A sum of squares for a multi-spin Ising model in a transverse field on an infinite chain of period three

Each site has a spin ½ with Pauli matrices X, Y, Z, and a string is a product of these. H is the sum of h over all shifts of the site numbers by multiples of 3. Enclose the ground-state energy per cell, e₀, for
  (a) h = −2Z₃Z₄Z₅ − Z₂Z₃Z₄ − Z₁Z₂Z₃ − X₁ − 4X₂ − 4X₃
  (b) h = −Z₃Z₄Z₅ − Z₂Z₃Z₄ − 2Z₁Z₂Z₃ − X₁ − X₂ − 5X₃

Bounds are rounded outwards (lower ones down, upper ones up). Unless stated otherwise, percentages come from the rounded numbers as printed.

(a) Giving each term its own lowest eigenvalue, e₀ ≥ −13. The aim is to write the energy as a constant plus squares A†A, whose means cannot be negative. H is unchanged by shifts. Average the ground state over them, and write ≃ between operators that then have equal means. In A†A, two strings with real coefficients leave a cross term only if they commute, and a relative factor i reverses that. Take
  A₁ = 8 − 3Z₃Z₄Z₅ − 2Z₄Z₅Z₆ − 7X₅
    A₁² = 126 − 48Z₃Z₄Z₅ − 32Z₄Z₅Z₆ − 112X₅ + 12Z₃Z₆ ≃ 126 − 48Z₃Z₄Z₅ − 32Z₁Z₂Z₃ − 112X₂ + 12Z₃Z₆
  A₂ = 9Z₃Z₄Z₅ − 10iZ₃Y₄Z₅ − 2Z₂Z₅ − Z₂Z₃Z₅Z₆
    A₂†A₂ = 186 − 180X₄ − 36Z₂Z₃Z₄ − 18Z₂Z₄Z₆ + 4Z₃Z₆ ≃ 186 − 180X₁ − 36Z₂Z₃Z₄ − 18Z₂Z₄Z₆ + 4Z₃Z₆
  A₃ = 9 − Z₃Z₄Z₅ − 2Z₂Z₃Z₄ − 9X₃ − Z₃Z₆
    A₃² = 168 − 18Z₃Z₄Z₅ − 36Z₂Z₃Z₄ − 162X₃ − 18Z₃Z₆ + 4Z₂Z₅ + 2Z₄Z₅Z₆ + 4Z₂Z₄Z₆ ≃ 168 − 18Z₃Z₄Z₅ − 36Z₂Z₃Z₄ − 162X₃ − 18Z₃Z₆ + 4Z₂Z₅ + 2Z₁Z₂Z₃ + 4Z₂Z₄Z₆
Let W = 6A₁² + A₂†A₂ + 4A₃², and compare it with the energy term by term:
operator | coefficient in W | in 180h
Z₃Z₄Z₅ | 6·(−48) + 4·(−18) = −360 | −360
Z₂Z₃Z₄ | −36 + 4·(−36) = −180 | −180
Z₁Z₂Z₃ | 6·(−32) + 4·2 = −184 | −180
X₁ | −180 | −180
X₂ | 6·(−112) = −672 | −720
X₃ | 4·(−162) = −648 | −720
Z₃Z₆ | 6·12 + 4 + 4·(−18) = 4 | 0
Z₂Z₄Z₆ | −18 + 4·4 = −2 | 0
Z₂Z₅ | 4·4 = 16 | 0
1 | 6·126 + 186 + 4·168 = 1614 | 0
So 180h ≃ W − 1614 + 4Z₁Z₂Z₃ − 48X₂ − 72X₃ − 4Z₃Z₆ + 2Z₂Z₄Z₆ − 16Z₂Z₅. As ⟨W⟩ ≥ 0 and no string's mean exceeds 1 in size, e₀ ≥ (−1614 − 4 − 48 − 72 − 4 − 2 − 16)/180 = −88/9 ≥ −9.7778.

For an upper bound, take the state (unnormalized, with Z = 1 on ↑), repeated every three sites:
  5|↑↑↑⟩ + 4|↑↑↓⟩ + 4|↑↓↑⟩ + 5|↑↓↓⟩ + 4|↓↑↑⟩ + 5|↓↑↓⟩ + 5|↓↓↑⟩ + 4|↓↓↓⟩ on sites 3, 4 and 5, with ⟨X₃⟩ = ⟨X₄⟩ = ⟨X₅⟩ = 40/41, ⟨Z₃⟩ = ⟨Z₅⟩ = ⟨Z₃Z₄⟩ = ⟨Z₄Z₅⟩ = 0, ⟨Z₃Z₄Z₅⟩ = 9/41
A term's mean is the product of its parts' means in the blocks. This gives ⟨h⟩ = −2·(9/41) − 40/41 − 4·(40/41) − 4·(40/41) = −378/41 ≤ −9.2195.

Hence −9.7778 ≤ e₀ ≤ −9.2195, a gap of 6.1% of the trial energy's depth below the spectrum's mean (at 0). A ring of 12 sites gives −9.339 (uncertified). Of the unrounded lower bound's slack in that ring, in shares rounded to add up, the squares in turn hold 32%, 12%, 18%, and the leftover terms 38%.

(b) Term by term, e₀ ≥ −11. Average as before. Take
  A₁ = 11 − 5X₄ − 5X₅ − 2Z₁Z₄ − Z₂Z₅ − 2Z₁Z₂Z₄Z₅
    A₁² = 180 − 110X₄ − 110X₅ − 40Z₁Z₄ − 14Z₂Z₅ − 40Z₁Z₂Z₄Z₅ + 50X₄X₅ + 10Z₂X₄Z₅ + 20Z₁Z₄X₅ ≃ 180 − 110X₁ − 110X₂ − 40Z₁Z₄ − 14Z₂Z₅ − 40Z₁Z₂Z₄Z₅ + 50X₁X₂ + 10Z₂X₄Z₅ + 20Z₁Z₄X₅
  A₂ = 5X₄ − 5X₅ + 2Z₁Z₄ − Z₂Z₅
    A₂² = 55 − 50X₄X₅ − 10Z₂X₄Z₅ − 20Z₁Z₄X₅ − 4Z₁Z₂Z₄Z₅ ≃ 55 − 50X₁X₂ − 10Z₂X₄Z₅ − 20Z₁Z₄X₅ − 4Z₁Z₂Z₄Z₅
  A₃ = 6 − Z₃Z₄Z₅ − Z₂Z₃Z₄ − 2Z₁Z₂Z₃ − 5X₃
    A₃² = 67 − 12Z₃Z₄Z₅ − 12Z₂Z₃Z₄ − 24Z₁Z₂Z₃ − 60X₃ + 2Z₂Z₅ + 4Z₁Z₂Z₄Z₅ + 4Z₁Z₄
Let W = A₁² + A₂² + 10A₃²:
operator | in W | in 120h
Z₃Z₄Z₅ | 10·(−12) = −120 | −120
Z₂Z₃Z₄ | 10·(−12) = −120 | −120
Z₁Z₂Z₃ | 10·(−24) = −240 | −240
X₁ | −110 | −120
X₂ | −110 | −120
X₃ | 10·(−60) = −600 | −600
Z₁Z₄ | −40 + 10·4 = 0 | 0
Z₂Z₅ | −14 + 10·2 = 6 | 0
Z₁Z₂Z₄Z₅ | −40 − 4 + 10·4 = −4 | 0
X₁X₂ | 50 − 50 = 0 | 0
Z₂X₄Z₅ | 10 − 10 = 0 | 0
Z₁Z₄X₅ | 20 − 20 = 0 | 0
1 | 180 + 55 + 10·67 = 905 | 0
So 120h ≃ W − 905 − 10X₁ − 10X₂ − 6Z₂Z₅ + 4Z₁Z₂Z₄Z₅. Thus e₀ ≥ (−905 − 10 − 10 − 6 − 4)/120 = −187/24 ≥ −7.7917.

For an upper bound, start from the state with X₁ = X₂ = X₃ = 1, repeated every three sites. With c = cos θ and s = sin θ, U = exp(iθG/2) has U†PU = cP + i·sPG if P anticommutes with G. Apply U, with all its repeats, for
  G = Z₁Y₂Z₃, c₁ = 24/25, s₁ = 7/25
Only products of the fixed strings have nonzero means in the starting state, so ⟨Z₃Z₄Z₅⟩ = ⟨Z₂Z₃Z₄⟩ = 0, ⟨Z₁Z₂Z₃⟩ = s₁ = 7/25, ⟨X₁⟩ = ⟨X₂⟩ = ⟨X₃⟩ = c₁ = 24/25. This gives ⟨h⟩ = −2·(7/25) − 24/25 − 24/25 − 5·(24/25) = −7.28.

Hence −7.7917 ≤ e₀ ≤ −7.28, a gap of 7.0% of the trial energy's depth below the spectrum's mean (at 0). A ring of 12 sites gives −7.458. The squares hold 42%, 9%, 20%, and the leftover terms 29%.